Temple and Schur bounds for Fe₃ as a sulfide-bridged triangle

All 3 sites are Fe²⁺ (s = 2). H = Σ J Sᵢ·Sⱼ over 3 bonds (model values, cm⁻¹):
J = 130 on 1–3
J = 110 on 1–2
J = 100 on 2–3
Bound E(S), the lowest energy of total spin S, and find the ground state's spin.

Bounds are rounded outwards (lower ones down, upper ones up), and the terms of Schur's sum are rounded up. Errors and differences come from the printed numbers.

With S(…) summing spins, H is H₀ = 130 S₁·S₃ + 100 S(1,3)·S₂ plus V = 10 S₁·S₂. If S(1,3) has spin a, H₀ has Kambe's levels ε = 15 a(a+1) + 50 S(S+1) − 1080. Also 10 S₁·S₂ ≥ −10×2×(2 + 1) = −60.

By Weyl, a sector's nth level is at least its nth ε − 60; ρ is this bound for n = 2. Its first Kambe state has ⟨H⟩ = η ≥ E, where each bond of V adds J × projection factors × the dot product of the groups it joins. V's squared elements w to other states follow from 6j symbols, and only nonzero ones are listed. Temple gives E ≥ η − Σw/(ρ − η) if η < ρ. The Schur complement gives E ≥ L if L < ρ and Σ w/(ε − 60 − L) ≤ η − L.

S = 1, 3 multiplets: a = 1 at ε = −950, 2 at −890, 3 at −800.
  η = −950 + 10×(1/2)×(−3) = −965, and ρ = −950.
  To a = 2 at −890: w = 10²×63/20 = 315
  Temple: E ≥ −965 − 315/15 ≥ −986.00.
  Schur: L = −976.77 works, as 315/26.77 ≤ 11.767 ≤ 11.77.

S = 0, 1 multiplet: a = 2 at ε = −990.
  η = −990 + 10×(1/2)×(−6) = −1020, which is E.

Diagonalization certifies −970.775 ≤ E(1) ≤ −970.774. Errors from that upper end, relative to η − E ≈ −965 + 970.774 = 5.774, with Schur and Ritz keeping the lowest Kambe states exactly:
  Weyl: ≥ −1010 (679%)
  Temple: ≥ −986.00 (264%)
  1 state: ≥ −976.77 (104%), ≤ −965 (100%)
  2 states: ≥ −970.796 (0.38%), ≤ −970.65 (2.1%)
Second-order perturbation theory, −965 − 315/60 ≈ −970.25, is too high by 9.1% of η − E.

For other spins Weyl gives E(2) ≥ −840 from a = 0, E(3) ≥ −510 from a = 1, E(4) ≥ −50 from a = 2, and no less for the rest. So S = 0 is lowest, by between −970.775 + 1020 = 49.225 and −970.774 + 1020 = 49.226 cm⁻¹.